The third light-hole miniband of a GaAs/AlGaAs superlattice with five layers in 21 nm

At zero in-plane momentum, a light hole's envelope u(z) has H = −(d/dz) p (d/dz) + V, with p = (38.1/m) meV nm² for a relative mass m. These model layers repeat without end:

layer | material | d (nm) | V (meV) | m
1 | Al0.4Ga0.6As | 2 | 200 | 0.13
2 | GaAs | 7 | 0 | 0.09
3 | Al0.4Ga0.6As | 3 | 200 | 0.13
4 | GaAs | 7 | 0 | 0.09
5 | Al0.1Ga0.9As | 2 | 50 | 0.1

Enclose miniband 3 for all Bloch vectors, in meV.

All bounds are rounded outwards (lower ones down, upper ones up). Widths, gaps and percentages come from the printed bounds.

A free (Neumann) cut lets u jump, so it can only lower the levels. A hard (Dirichlet) one forces u = 0, and can only raise them. Neither leaves any dependence on the Bloch vector. Cutting all five interfaces leaves boxes with levels V + p(jπ/d)², from j = 0 if free and j = 1 if hard. Here p ≈ 293, 423.3, 293, 423.3, 381 and pπ²/d² ≈ 723, 85.3, 321, 85.3, 940. Rounded outwards, the free levels start 0, 0, 50, 85 and the hard ones 86, 86, 342, 342.

Cutting through the middles of layers 1 and 3 leaves two wells.

between layers | lowest free levels ≥ | lowest hard levels ≤
1 and 3 | 31.1, 125.8 | 45.1, 182.6
3 and 1 | 28.3, 105.0, 210.3 | 34.7, 136.2, 295.3

Sorted, these put miniband 3 in [105.0, 136.2] and miniband 4 above 125.8, which doesn't separate them.

Each level is certified by a count. A layer's solution with end values u and w gives ⟨H − E⟩ = a(u² + w²) − 2buw, where q = √(|E − V|/p), a = pq cot qd and b = pq/sin qd (hyperbolic if E < V). Adding these forms gives an exact Schur complement, a cyclic matrix in which neighbouring interfaces couple by −b (the last by +b if u is antiperiodic). So the levels below E number Σ ⌊qd/π⌋, over layers with E > V, plus that matrix's negative pivots (Wittrick–Williams).

By Floquet theory the bottom of miniband 3 is the third periodic level. At E = 111.2, with p and q unrounded in the later columns:

layer | E − V | q | qd | a | b
1 | −88.8 | 0.5504 | 1.101 | 201.45 | 120.65
2 | 111.2 | 0.5125 | 3.588 | 453.72 | −502.93
3 | −88.8 | 0.5504 | 1.651 | 173.64 | 64.24
4 | 111.2 | 0.5125 | 3.588 | 453.72 | −502.93
5 | 61.2 | 0.4008 | 0.802 | 147.84 | 212.54

From the interface before layer 1, the diagonal is 349.29, 655.17, 627.36, 627.36, 601.56 and the corner entry −212.54. These rounded entries have pivots 349, 613, 215, 608, 0.44, of the same signs as the exact ones, so the count is 2 + 0 = 2 and the bottom is above 111.2.

The top of miniband 3 is the third antiperiodic level. At E = 120.3:

layer | E − V | q | qd | a | b
1 | −79.7 | 0.5215 | 1.043 | 196.18 | 123.00
2 | 120.3 | 0.5331 | 3.732 | 337.07 | −405.64
3 | −79.7 | 0.5215 | 1.564 | 166.82 | 66.87
4 | 120.3 | 0.5331 | 3.732 | 337.07 | −405.64
5 | 70.3 | 0.4296 | 0.859 | 141.15 | 216.12

From the interface before layer 1, the diagonal is 337.33, 533.25, 503.89, 503.89, 478.22 and the corner entry 216.12. These rounded entries have pivots 337, 488, 167, 477, −0.36, of the same signs as the exact ones, so the count is 2 + 1 = 3 and the top is below 120.3.

Bisecting on the same count gives the levels for each choice of cut:

cut at | bottom ≥ | top ≤ | excess over the last row's width | time
every interface | 50 | 342 | 3144% | –
every barrier | 105.0 | 136.2 | 247% | 0.3 s
middle of layer 1 only | 109.0 | 126.4 | 93% | 75 ms on average
middle of layer 2 only | 40 | 146 | 1078% | –
middle of layer 3 only | 109.9 | 123.1 | 47% | –
middle of layer 4 only | 41.3 | 137.2 | 966% | –
middle of layer 5 only | 106.2 | 145.2 | 333% | –
no cut | 111.25 | 120.25 | – | 68 ms

The free cut in layer 1 loses about 2.3 at the bottom. Adding γu² just after it and subtracting γu² just before it changes nothing in the uncut crystal, but makes the bound 110.64 at γ = −29, 111.25 at γ = −57 and 107.07 at γ = −110 meV nm. These γ are chosen from the uncut crystal's edge state, as about half, once and twice its p(du/dz)/u ≈ −57.3 there.

With no cut, the bottom is also at most 111.26 and the top at least 120.24, so the width lies in [8.98, 9.00]. Miniband 2 ends in [40.18, 40.19], so the gap below lies in [71.06, 71.08]. Miniband 4 starts in [145.46, 145.47], so the gap above lies in [25.21, 25.23].